Order of two Bloch levels at K in a hexagonal lattice with space group P6₃mc

A particle in the infinite continuum has H = −∇² + V, with

V = 0.1 C₁ − 0.1 C₂ − 0.1 C₃
C₁ = cos x + cos y + cos(x − y)
C₂ = [sin x − sin y − sin(x − y)] sin z
C₃ = sin 2z

The coordinates are the phases bᵢ·r of the cell's reciprocal basis, so ∇² = ∂x² + ∂x∂y + ∂y² + 0.5∂z², with energies in units of ħ²b₁²/2m. Reciprocal vectors G = (h, j, l) have integer entries, and |G|² = h² + hj + j² + 0.5l².

At Bloch vectors ±k, with k = (1/3, 1/3, 0), sector A is even under (x, y, z) → (−x, −x + y, z + π) and (−x + y, y, z). Sector B is odd under (−x, −x + y, z + π) and (x, x − y, z). Bound their lowest levels, E_A and E_B, and Δ = E_B − E_A.

Bounds are rounded outwards (lower ones down, upper ones up). Percentages, and bounds on Δ for this V, come from the printed numbers.

Term by term V ≥ −(0.1×3 + 0.1×3 + 0.1×1) = −0.7, and subdividing the cell proves V ≥ v = −0.463.

Sector A has symmetrized waves of kinetic energy 1/3, 4/3, 7/3, …, of which eight are needed.

function | kinetic energy t | mean square
f₁ = cos(2x/3 − y/3) + cos(x/3 − 2y/3) + cos(x/3 + y/3) | 1/3 | 3/2
f₂ = cos(4x/3 − 2y/3) + cos(2x/3 − 4y/3) + cos(2x/3 + 2y/3) | 4/3 | 3/2
f₃ = cos(5x/3 − 4y/3) + cos(5x/3 − y/3) + cos(4x/3 − 5y/3) + cos(4x/3 + y/3) + cos(x/3 − 5y/3) + cos(x/3 + 4y/3) | 7/3 | 3
f₄ = [cos(2x/3 − y/3) + cos(x/3 − 2y/3) + cos(x/3 + y/3)] sin 2z | 7/3 | 3/4
f₅ = [sin(5x/3 − 4y/3) − sin(5x/3 − y/3) + sin(4x/3 − 5y/3) − sin(4x/3 + y/3) − sin(x/3 − 5y/3) + sin(x/3 + 4y/3)] sin z | 17/6 | 3/2
f₆ = [cos(4x/3 − 2y/3) + cos(2x/3 − 4y/3) + cos(2x/3 + 2y/3)] sin 2z | 10/3 | 3/4
f₇ = cos(7x/3 − 5y/3) + cos(7x/3 − 2y/3) + cos(5x/3 − 7y/3) + cos(5x/3 + 2y/3) + cos(2x/3 − 7y/3) + cos(2x/3 + 5y/3) | 13/3 | 3
f₈ = [sin(7x/3 − 5y/3) − sin(7x/3 − 2y/3) + sin(5x/3 − 7y/3) − sin(5x/3 + 2y/3) − sin(2x/3 − 7y/3) + sin(2x/3 + 5y/3)] sin z | 29/6 | 3/2

C₁f₁ = f₁ + f₂ + (1/2) f₃
C₂f₁ = −(1/2) f₅
C₃f₁ = f₄
Vf₁ = 0.1 f₁ + 0.1 f₂ + 0.05 f₃ − 0.1 f₄ + 0.05 f₅
C₁f₂ = f₁ + (1/2) f₃ + (1/2) f₇
C₂f₂ = (1/2) f₅ − (1/2) f₈
C₃f₂ = f₆
Vf₂ = 0.1 f₁ + 0.05 f₃ − 0.05 f₅ − 0.1 f₆ + 0.05 f₇ + 0.05 f₈

So f₁ has energy θ = 1/3 + 0.1 = 13/30, and squared couplings (after normalization) w₂ = 0.1² = 0.01, w₃ = 0.05²×2 = 0.005, w₄ = 0.1²/2 = 0.005 and w₅ = 0.05² = 0.0025. Orthogonal to f₁ and f₂, H ≥ t + v ≥ 7/3 − 0.463 = 5611/3000. So E = 0.4146 is a lower bound if the Schur complement of H − E on f₁ and f₂ is nonnegative. Each other function lowers that by at most the product of its couplings over t + v − E, which leaves 3/2 × [[a, b], [b, c]], with
a = 281/15000 − 0.01/(5459/3750) − 0.0025/(3667/1875) ≥ 0.01058
c = 13781/15000 − 0.005/(5459/3750) − 0.0025/(3667/1875) − 0.005/(9209/3750) − 0.005/(12959/3750) − 0.0025/(7417/1875) ≥ 0.9099
|b| = |0.1 − 0.005/(5459/3750) + 0.0025/(3667/1875)| ≤ 0.09785
As a > 0 and ac ≥ b², E_A ≥ 0.4146. From above, f₁ + u f₂ has energy (13/30 + 0.2 u + (4/3) u²)/(1 + u²), and u = −0.11 gives E_A ≤ 0.4224.

Sector B starts at t = 1/3, 5/6, 5/6, …, of which 18 are needed.

function | t | mean square
g₁ = cos(2x/3 − y/3) − cos(x/3 + y/3) | 1/3 | 1
g₂ = sin(2x/3 − y/3) sin z − sin(x/3 + y/3) sin z | 5/6 | 1/2
g₃ = sin(x/3 − 2y/3) sin z | 5/6 | 1/4
g₄ = sin(x/3 − 2y/3) cos z | 5/6 | 1/4
g₅ = cos(4x/3 − 2y/3) − cos(2x/3 + 2y/3) | 4/3 | 1
g₆ = sin(4x/3 − 2y/3) sin z − sin(2x/3 + 2y/3) sin z | 11/6 | 1/2
g₇ = sin(2x/3 − 4y/3) sin z | 11/6 | 1/4
g₈ = cos(5x/3 − y/3) − cos(4x/3 + y/3) | 7/3 | 1
g₉ = cos(5x/3 − 4y/3) − cos(x/3 + 4y/3) | 7/3 | 1
g₁₀ = cos(4x/3 − 5y/3) − cos(x/3 − 5y/3) | 7/3 | 1
g₁₁ = cos(2x/3 − y/3) cos 2z − cos(x/3 + y/3) cos 2z | 7/3 | 1/2
g₁₂ = cos(2x/3 − y/3) sin 2z − cos(x/3 + y/3) sin 2z | 7/3 | 1/2
g₁₃ = sin(5x/3 − y/3) sin z − sin(4x/3 + y/3) sin z | 17/6 | 1/2
g₁₄ = sin(5x/3 − 4y/3) sin z − sin(x/3 + 4y/3) sin z | 17/6 | 1/2
g₁₅ = sin(4x/3 − 5y/3) sin z + sin(x/3 − 5y/3) sin z | 17/6 | 1/2
g₁₆ = cos(4x/3 − 2y/3) cos 2z − cos(2x/3 + 2y/3) cos 2z | 10/3 | 1/2
g₁₇ = cos(4x/3 − 5y/3) cos 2z − cos(x/3 − 5y/3) cos 2z | 13/3 | 1/2
g₁₈ = sin(x/3 − 2y/3) cos 3z | 29/6 | 1/4

C₁g₁ = −(1/2) g₁ − (1/2) g₅ + (1/2) g₈ + (1/2) g₉
C₂g₁ = −(1/2) g₂ − g₃ + (1/2) g₆ + g₇ + (1/2) g₁₃ − (1/2) g₁₄
C₃g₁ = g₁₂
Vg₁ = −0.05 g₁ + 0.05 g₂ + 0.1 g₃ − 0.05 g₅ − 0.05 g₆ − 0.1 g₇ + 0.05 g₈ + 0.05 g₉ − 0.1 g₁₂ − 0.05 g₁₃ + 0.05 g₁₄
C₁g₃ = −(1/2) g₂ + (1/2) g₆ + (1/2) g₁₅
C₂g₃ = −(1/4) g₁ − (1/4) g₅ + (1/4) g₁₀ + (1/4) g₁₁ + (1/4) g₁₆ − (1/4) g₁₇
C₃g₃ = (1/2) g₄ − (1/2) g₁₈
Vg₃ = 0.025 g₁ − 0.05 g₂ − 0.05 g₄ + 0.025 g₅ + 0.05 g₆ − 0.025 g₁₀ − 0.025 g₁₁ + 0.05 g₁₅ − 0.025 g₁₆ + 0.025 g₁₇ + 0.05 g₁₈

Here θ = 1/3 − 0.05 = 17/60, and w₂ = 0.05²/2 = 0.00125, w₃ = 0.1²/4 = 0.0025, w₅ = 0.05² = 0.0025, w₆ = 0.05²/2 = 0.00125, w₇ = 0.1²/4 = 0.0025, w₈ = 0.05² = 0.0025, w₉ = 0.05² = 0.0025, w₁₂ = 0.1²/2 = 0.005, w₁₃ = 0.05²/2 = 0.00125 and w₁₄ = 0.05²/2 = 0.00125. Keeping g₁ and g₃, with E = 0.247 below 5/6 − 0.463:
a = 109/3000 − 0.00125/(37/300) − 0.0025/(187/300) − 0.00375/(337/300) − 0.01/(487/300) − 0.0025/(637/300) ≥ 0.01151
c = 1759/12000 − 0.001875/(37/300) − 0.000625/(187/300) − 0.00125/(337/300) − 0.0009375/(487/300) − 0.00125/(637/300) − 0.0003125/(787/300) − 0.0003125/(1087/300) − 0.000625/(1237/300) ≥ 0.12774
|b| = |0.025 + 0.00125/(37/300) + 0.00125/(187/300) + 0.00125/(337/300)| ≤ 0.03826
As a > 0 and ac ≥ b², E_B ≥ 0.247. From above, g₁ + u g₃ has energy (17/60 + 0.05 u + (5/24) u²)/(1 + 0.25 u²), and u = −0.18 gives E_B ≤ 0.2789.

So far −0.1754 ≤ Δ ≤ −0.1357, which already puts B lower. Now let P project on a sector's n functions of least kinetic energy, listed above or not. Ritz's upper bound ignores the rest. Schur's lower bound keeps the couplings to them, but lowers V to −0.463 among them. Aronszajn's lowers W = V + 0.463 ≥ 0 to WP(PWP)⁻¹PW, and also bounds the second level, which Temple's inequality needs.

sector | n | Ritz (upper) | Schur | Aronszajn | Temple | (upper − best lower)/splitting | time
A | 1 | 0.434 | 0.403 | 0.405 | 0.385 | 19% | 4 ms
A | 5 | 0.4180 | 0.4162 | 0.4162 | 0.4141 | 1.2% | 4 ms
A | 12 | 0.416498 | 0.416484 | 0.416484 | 0.416431 | 0.0092% | 4 ms
A | 29 | 0.41648533 | 0.41648530 | 0.41648530 | 0.41648516 | 2.0×10⁻⁵% | 6 ms
B | 1 | 0.284 | 0.239 | 0.243 | 0.024 | 27% | 4 ms
B | 5 | 0.276 | 0.258 | 0.259 | 0.230 | 11% | 4 ms
B | 15 | 0.2651 | 0.2634 | 0.2635 | 0.2577 | 1.0% | 4 ms
B | 42 | 0.2637361 | 0.2637269 | 0.2637270 | 0.2636305 | 0.0060% | 8 ms
B | 93 | 0.26372765 | 0.26372763 | 0.26372763 | 0.26372734 | 1.3×10⁻⁵% | 20 ms

Hence −0.15275770 ≤ Δ ≤ −0.15275765, and B is lower. Among all the levels at this k (uncertified), E_A is band 3 and E_B is shared by bands 1 and 2.

First-order perturbation theory gives Δ = −0.15. Second order gives 13/30 − 0.01/1 − 0.01/2 − 0.0025/2.5 ≈ 0.4173333 for A, which is provably too high, by about 0.56% of |Δ|. For B it gives 17/60 − 0.00375/0.5 − 0.0025/1 − 0.00375/1.5 − 0.01/2 − 0.0025/2.5 ≈ 0.2648333, which is provably too high, by about 0.72% of |Δ|.

With λV in place of V, the two unrounded second-order sums predict Δ ≈ −0.15 λ − 0.0025 λ².

λ | predicted | certified Δ
−1 | 0.148 | [0.147, 0.148]
0.25 | −0.0377 | [−0.0377, −0.0376]
0.5 | −0.0756 | [−0.0757, −0.0756]
1 | −0.153 | [−0.153, −0.152]
2 | −0.310 | [−0.312, −0.311]
4 | −0.640 | [−0.640, −0.639]